Inner projections for two particles on a sphere around a magnetic monopole, with softened dipolar repulsion

Two charged particles on a sphere that is pierced evenly by four flux quanta have H = ½(π₁² + π₂²) + V, with V = 10/(1 + r³) along the chord r, for unit radius. The π are kinetic momenta, every Landau level is kept, and there is no Zeeman term. E is the lowest level with total angular momentum 0, whose states are spatially symmetric.

Bounds are rounded outwards (lower ones down, upper ones up). Gaps come from the printed numbers.

Write the state as f(r) times the free state in the lowest Landau level. On f, H = 2 + K + V, and means ⟨…⟩ have the weight r⁹ on [0, 2]. Here Krᵏ = ¼k(k + 10) rᵏ − k(k + 8) rᵏ⁻², so Kr² = −20 + 6r² and Kr³ = −33r + (39/4)r³. Its levels are 0, 6, 14, … ⟨Krᵏ⟩ = 0 and ⟨r⟩ = 20/11 give ⟨r²⟩ = 10/3, ⟨r³⟩ = 80/13, ⟨r⁴⟩ = 80/7, ⟨r⁵⟩ = 64/3, ⟨r⁶⟩ = 40, ⟨r⁷⟩ = 1280/17, ⟨r⁸⟩ = 1280/9 and ⟨r⁹⟩ = 5120/19.

Schwarz's inequality gives V ≥ |g⟩⟨g|/⟨g²/V⟩ for any g. Choosing g = (K − ε)f makes this weaker repulsion solvable: it lifts as many of K's levels above ε as the quadratic form G = ⟨fg⟩ + ⟨g²/V⟩ has negative directions. Try f = 1, with Kf = 0 and 1/V = (1 + r³)/10:
⟨(1 + r³)f²⟩ = ⟨1 + r³⟩ = 1 + 80/13 = 93/13.
So G = (93/130)ε² − ε, negative from 0 to 1.398. Hence E − 2 ≥ 1.397.

At ε = 1.455, one level must be lifted:
f = 1 + 0.52r² − 0.11r³
g = −11.855 + 3.63r + 2.3634r² − 0.91245r³
⟨fg⟩ ≈ ⟨−11.855 + 3.63r − 3.8012r² + 2.2792r³ + 0.829668r⁴ − 0.734448r⁵ + 0.1003695r⁶⟩ ≈ −6.07134
⟨g²/V⟩ ≈ ⟨14.0541 − 8.60673r − 4.285931r² + 17.93335r³ − 8.710603r⁴ − 4.717228r⁵ + 3.962504r⁶ − 0.1038727r⁷ − 0.4312969r⁸ + 0.0832565r⁹⟩ ≈ 6.06878.
G ≈ −0.00256 < 0, so E − 2 ≥ 1.455. Bazley's projection on 1, 2, 4 and 8 of K's eigenfunctions gives 1.397, 1.4533, 1.4556615 and 1.455664487.

Building f from the first n of 1, r², r³, …, with Rayleigh–Ritz in the same, encloses E − 2. Gaps are relative to V's shift of this level, about 1.46.
n | lower | upper | gap | time
2 | 1.4533 | 1.4562 | 0.20% | 10 ms
3 | 1.455631 | 1.455669 | 0.0026% | 10 ms
4 | 1.4556635 | 1.4556647 | 8.2×10⁻⁵% | 10 ms
6 | 1.455664472 | 1.455664496 | 1.6×10⁻⁶% | 20 ms
So, with Bazley's lower bound, 3.455664487 ≤ E ≤ 3.455664496.